Delsarte–Yudin bounds for 70 quaternionic lines on ℍP² with the image-screened repulsion 1/r − 1/√(r² + 0.64)

N = 70 lines in quaternionic 3-space act as classical particles. Unit vectors x and y have the distance r = √(1 − |⟨x,y⟩|²). The energy E sums 1/r − 1/√(r² + 0.64) over all 2415 pairs, and E₀ is its minimum.

Bounds are rounded outwards (lower ones down, upper ones up). Gaps come from the printed bounds.

Write 1/r − 1/√(r² + 0.64) as f(t), with t = |⟨x,y⟩|². The zonal polynomials of ℍP² are P₁ = (3t − 1)/2, P₂ = (28t² − 21t + 3)/10, P₃ = (30t³ − 36t² + 12t − 1)/5, P₄ = (99t⁴ − 165t³ + 90t² − 18t + 1)/7, … By the addition theorem, each structure factor S_k = 1 + (1/35) Σ_pairs P_k(t) is a sum of squares. For h = Σ c_k P_k,
E = 2450 c₀ − 35 h(1) + Σ_pairs (f − h) + 35 Σ_(k≥1) c_k S_k,
so E₀ ≥ 2450 c₀ − 35 h(1) if h ≤ f and c₁, c₂, … ≥ 0.

Where should h touch f? The uniform moments are ⟨t^j⟩ = 1/3, 1/7, 1/14, 5/126, … If S₁ to S_m vanished, a particle's 69 partners would have Σ t^j = 70⟨t^j⟩ − 1 = 67/3, 9, 4, 16/9, … up to j = m. Rule m, the Gauss or Radau quadrature for these sums, puts w partners at each root t of a polynomial. As f's derivatives are nonnegative, its Hermite interpolant there is an h ≤ f. Each has c_k ≥ 0, and proves E₀ ≥ 35 Σ w f. The last column is the rule's own 1 + Σ w P_(m+1)(t), which no real configuration can make negative. All entries are calculated from the unrounded t and w.
m | polynomial | t (w) | f(t) | lower bound | S_(m+1)
1 | 207t − 67 | 0.324 (69) | 0.3444 | 831.6 | −5.0
2 | t(67t − 27) | 0 (13.58), 0.403 (55.42) | 0.2191, 0.3951 | 870.5 | −2.2
3 | 44t² − 27t + 3 | 0.146 (30.89), 0.468 (38.11) | 0.2639, 0.4472 | 881.83 | 0.89
At m = 4, the rule has a root outside (0, 1). Rule 3 has S₅ = 2.0, S₆ = 0.57, S₇ = 0.74, S₈ = 1.3, S₉ = 0.98, and nothing negative up to k = 16, so by duality those degrees add nothing.

For an explicit h of degree 3, round the nodes to 0.15, 0.15, 0.45, 0.45 (doubled where h is tangent). Calculated unrounded and shown to 5 decimals, f's divided differences are
order 0: 0.26542, 0.26542, 0.4317, 0.4317
order 1: 0.36312, 0.55427, 0.84065
order 2: 0.63716, 0.9546
order 3: 1.05814
h = 0.26542 + 0.36312(t − 0.15) + 0.63716(t − 0.15)² + 1.05814(t − 0.15)²(t − 0.45)
= 0.21457 + 0.33863t − 0.15644t² + 1.05814t³
= 0.38068 + 0.50024 P₁ + 0.39762 P₂ + 0.17636 P₃.
Here f − h = (t − 0.15)²(t − 0.45)² f⁽⁴⁾(ξ)/24 ≥ 0, h(1) = 1.4549 and E₀ ≥ 881.7.

The best of 545 numerical descents has, numerically, 70 inequivalent sites, with t from 0.031 to 0.560. Its verified energy gives 881.83 ≤ E₀ ≤ 882.93. Random positions average 937.82, so the correlation energy (the amount that the upper bound saves) is 54.89. Relative to the correlation energy, the gap is 94% at degree 1, 23% at 2 and 2.0% at 3.

Of the remaining gap of 1.10, Σ (f − h) supplies 90.2% (all shares are uncertified, and from unrounded values). Here the trial's pairs are assigned to the relaxed optimum's nearest shell in t:
r | partners, relaxed | partners, trial | share of gap
0.729 | 38.1 | 37.89 | 52.1%
0.924 | 30.9 | 31.11 | 38.1%
The S_k supply 9.8%. Forbidding P_k at degree 3 adds the last column to the relative gap. A 0 means zero within the solvers' tolerance.
k | c_k | relaxed S_k | trial S_k | share of gap | loss
1 | 0.504 | 0 | 6.0×10⁻⁶ | under 0.1% | 499%
2 | 0.407 | 0 | 0.00078 | 1.0% | 91%
3 | 0.185 | 0 | 0.015 | 8.8% | 21%

No slack term can exceed the gap, so a ground state has every r ≥ 0.28 (by interval bounds on the last f − h; the trial's least is 0.663) and S₁ ≤ 1.10/(35c₁) ≤ 0.063.